Free energy of a spin-1 Heisenberg cluster of seven sites

Quantum spins a, b, c, d, e, f, g of size 1 have H = ΣJ S·S′ = a·b + a·e + b·c + b·f + b·g + c·d + d·e + d·f + e·g + f·g. With ħ and Boltzmann's constant 1, bound F = −T ln Z at T = 2.

Bounds are rounded outwards (lower ones down, upper ones up), and the gaps between them come from the printed numbers.

There are 3⁷ = 2187 states. With X = S(S + 1) = 2, the means mₙ of Hⁿ over them are m₁ = 0, m₂ = ΣJ²XX′/3 = (10×2²)/3 = 40/3 and, with one triangle, bfg, m₃ = (2/3)ΣΠ(JX) − ΣJ³XX′/6 = (2/3)(8) − 40/6 = −4/3. Exact integer traces give the next ones as 4576/9, 340/27, 796840/27, 248668/27.

Adding angular momenta, b·(a + c) ≥ −3, e·(a + g) ≥ −3, (b·f + b·g + f·g) ≥ −3 and d·(c + e + f) ≥ −4, so H ≥ −13. Parallel spins give the ceiling 10.

Z/2187 is the mean over the spectrum of φ(x) = exp(−(1/2)x), whose derivatives alternate in sign. A Gauss, Radau or Lobatto rule replaces the spectrum by a few weighted nodes with the same first K moments. It fixes none, one or both of those two ends as nodes, and the others are the roots of an orthogonal polynomial. By Hermite's remainder it overestimates Z if it has a node at −13, and otherwise underestimates it.
K = 2: Radau gives (40/547) φ(−13) + (507/547) φ(40/39) ≈ 48.64 + 0.56, so F ≥ −23.173.
   Radau gives (15/17) φ(−4/3) + (2/17) φ(10) ≈ 1.7186 + 0.0008, so F ≤ −16.464.
K = 3: Lobatto gives 0.03439 φ(−13) + 0.8914 φ(−58/175) + 0.07424 φ(10) ≈ 22.87 + 1.05 + 0.0005, so F ≥ −21.731.
   Gauss, from the roots of 30x² + 3x − 400, gives 0.49315 φ(−3.7018) + 0.5068 φ(3.602) ≈ 3.139 + 0.084, so F ≤ −17.721.
K = 4: Radau, from the roots of 13893x² − 27615x − 155492, gives 0.011659 φ(−13) + 0.61318 φ(−2.496) + 0.37516 φ(4.484) ≈ 7.755 + 2.136 + 0.040, so F ≥ −19.972.
   Radau, from the roots of 3945x² + 11550x − 37726, gives 0.323086 φ(−4.88527) + 0.6454 φ(1.958) + 0.03149 φ(10) ≈ 3.7166 + 0.2425 + 0.0002, so F ≤ −18.132.
K = 5: Lobatto, from the roots of x² + 1.072x − 10.18, gives 0.0055788 φ(−13) + 0.42994 φ(−3.771) + 0.54114 φ(2.699) + 0.023344 φ(10) ≈ 3.711 + 2.833 + 0.140 + 0.0002, so F ≥ −19.181.
   Gauss, from the roots of x³ − 0.245708x² − 38.1579x + 4.60945, gives 0.1828 φ(−6.116) + 0.6507 φ(0.1208) + 0.1665 φ(6.241) ≈ 3.891 + 0.613 + 0.007, so F ≤ −18.393.
K = 6: Radau, from the roots of x³ − 2.96051x² − 32.7617x + 34.9938, gives 0.00259923 φ(−13) + 0.273353 φ(−4.99707) + 0.61127 φ(1.008) + 0.11278 φ(6.950) ≈ 1.7289 + 3.3252 + 0.3693 + 0.0035, so F ≥ −18.764.
   Radau, from the roots of x³ + 4.2314x² − 25.050x − 38.205, gives 0.10869 φ(−7.0235) + 0.5502 φ(−1.322) + 0.3262 φ(4.114) + 0.01488 φ(10) ≈ 3.642 + 1.066 + 0.042 + 0.0001, so F ≤ −18.496.

Twenty traces took 3 s. Gaps are relative to −T ln 2187 − F, which is 3.18 at the last row's midpoint, and some odd K are skipped.
K | F ≥ | F ≤ | gap
6 | −18.764 | −18.496 | 8.4%
7 | −18.617 | −18.536 | 2.5%
8 | −18.575 | −18.551 | 0.75%
9 | −18.5609 | −18.5554 | 0.17%
10 | −18.5582 | −18.5567 | 0.047%
12 | −18.557158 | −18.557103 | 0.0017%
14 | −18.5571170 | −18.5571153 | 5.3×10⁻⁵%
For the lower bound at K = 6, the bond-by-bond floor −20 gives −19.530, and the floor −10.54 from a certified diagonalization gives −18.648.

The susceptibility has χT = tr M²e^(−H/T)/Z, with M = ΣSᶻ. The same rules bound that trace, on the spectrum weighted by M², and it is divided by the opposite bound on Z. The mean of M² over all states is ΣX/3 = 14/3, that of M²H is (2/9)ΣJXX′ = 80/9, and higher powers of H give 2200/27, 10184/27, 304072/81, 1955320/81. With K = 12:
T | F ≥ | F ≤ | χT ≥ | χT ≤
8 | −62.357 | −62.356 | 3.696 | 3.697
4 | −32.419 | −32.418 | 2.967 | 2.968
2 | −18.558 | −18.557 | 2.021 | 2.022
1 | −13.09 | −13.06 | 1.15 | 1.24
1/2 | −12.05 | −11.24 | 0.12 | 6.31